How much charge puts BH⁵⁺'s 4fφ level at −8/9?

An electron in ℝ³ has H = −½Δ − λ(5/r_A + 1/r_B) in atomic units, with A and B fixed 3 apart. 4fφ is the lowest level with axial angular momentum 3. We enclose the coupling λ at which its energy is −8/9.

Bounds are rounded outwards (lower ones down, upper ones up), and the denominator ⟨P·WP⟩ is rounded down. Gaps come from the printed bounds.

Put ξ = (r_A+r_B)/3, η = (r_B−r_A)/3 and ψ = (x+iy)³e^(−2ξ)P(ξ,η), with AB along z. Times 2r_Ar_B, the equation becomes LP = λWP, with W = 18ξ + 12η ≥ 6 and
LP = −(ξ²−1)(P_ξξ − 4P_ξ) − 8ξ(P_ξ − 2P) − (1−η²)(P_ηη − 4P) + 8ηP_η.
L is symmetric for the weight [(ξ²−1)(1−η²)]³e^(−4ξ), under which ξ and η are independent, with ⟨ξ⟩ = 2141/940, ⟨ξ²⟩ = 2611/470, ⟨η²⟩ = 1/9, ⟨η⁴⟩ = 1/33, ⟨η⁶⟩ = 5/429, ⟨η⁸⟩ = 7/1287 and ⟨η¹⁰⟩ = 7/2431.

λ is the lowest eigenvalue of this problem, and Temple's bound needs a floor ρ under the second. The values of 1/λ are the eigenvalues of the attraction relative to −½Δ + 8/9. For one charge Z they are (3/4)Z times 1/4 (once), 1/5, 1/6, …, from hydrogen's levels at m = 3. By Weyl's inequality, the sum's second is at most A's second plus B's first. So 1/λ₂ ≤ (15/4)(1/5) + (3/4)(1/4), and ρ = 16/15 will do. Adding the two top ones already gives λ ≥ 8/9.

L acts as
L(1) = 4 + 16ξ − 4η²,
L(η) = 12η + 16ξη − 4η³,
L(η²) = −2 + 22η² + 16ξη² − 4η⁴,
L(η³) = −6η + 34η³ + 16ξη³ − 4η⁵,
so P = 4 + 6η + 5η² + 2η³ has LP = 6 + 64ξ + 60η + 96ξη + 94η² + 80ξη² + 44η³ + 32ξη³ − 20η⁴ − 8η⁵ and WP = 72ξ + 48η + 108ξη + 72η² + 90ξη² + 60η³ + 36ξη³ + 24η⁴.
Then ⟨P·LP⟩/⟨P·WP⟩ ≈ 1078.408/1159.390, the mean, is between 0.93015 and 0.93016, so λ ≤ 0.93016. The residual f = LP − 0.93WP is
6 − 2.96ξ + 15.36η − 4.44ξη + 27.04η² − 3.7ξη² − 11.8η³ − 1.48ξη³ − 42.32η⁴ − 8η⁵.
Averaged over η, f² is about 77.087 − 65.055ξ + 14.224ξ², and its exact coefficients give ⟨f²⟩ ≤ 7.94. The variance is at most ⟨f²/W⟩/⟨P·WP⟩, and W ≥ 6 puts that under 7.94/(6×1159.390) ≤ 0.00115. Temple's bound, mean − variance/(ρ − mean), is λ ≥ 0.93015 − 0.00115/(16/15 − 0.93016) ≥ 0.9217.

Goerisch's device recovers what W ≥ 6 wastes: for any polynomial w, ⟨f²/W⟩ ≤ 2⟨fw⟩ − ⟨Ww²⟩ + ⟨(f−Ww)²⟩/6. From 1.33 at w = 0, the best w of degrees (0,1) in ξ and η gives 1.28 (λ ≥ 0.92206), (1,2) gives 0.623 (λ ≥ 0.92621), (1,4) gives 0.250 (λ ≥ 0.92857), (2,6) gives 0.186 (λ ≥ 0.92897) and (4,8) gives 0.176 (λ ≥ 0.92903).

At w = 0, dropping any term but the 4 from 4 + 6η + 5η² + 2η³ leaves [0.058, 0.972] without 6η, [0.665, 0.940] without 5η² and [0.896, 0.931] without 2η³.

Lehmann's method maximizes Temple's bound over all P of given degrees in ξ and η, still with ρ = 16/15. The small w has the same degrees as P, and the large w, which the gap refers to, one more in ξ and two more in η. Each row raises whichever degree turns out to help more.
degrees | λ ≥ (small w) | λ ≥ (large w) | λ ≤ | gap/λ | time
(0,0) | 0.261 | 0.849 | 0.976 | 14% | 1 ms
(0,1) | 0.855 | 0.916 | 0.938 | 2.4% | 2 ms
(0,2) | 0.9142 | 0.9265 | 0.9308 | 0.46% | 3 ms
(0,3) | 0.9237 | 0.9286 | 0.9302 | 0.17% | 4 ms
(1,3) | 0.92864 | 0.92941 | 0.92974 | 0.035% | 10 ms
(1,4) | 0.929372 | 0.929613 | 0.929701 | 0.0095% | 20 ms
(2,4) | 0.929606 | 0.929669 | 0.929691 | 0.0024% | 40 ms
(2,5) | 0.9296587 | 0.9296805 | 0.9296891 | 0.00093% | 60 ms
(3,5) | 0.9296827 | 0.9296868 | 0.9296885 | 0.00018% | 0.1 s

By scaling, charges 5 and 1 at the distance 3λ have the energy (−8/9)/λ². By the virial theorem, distance times energy falls as they part, so BH⁵⁺ at 3 has 4fφ below (−8/9)/0.929689 ≤ −0.9561.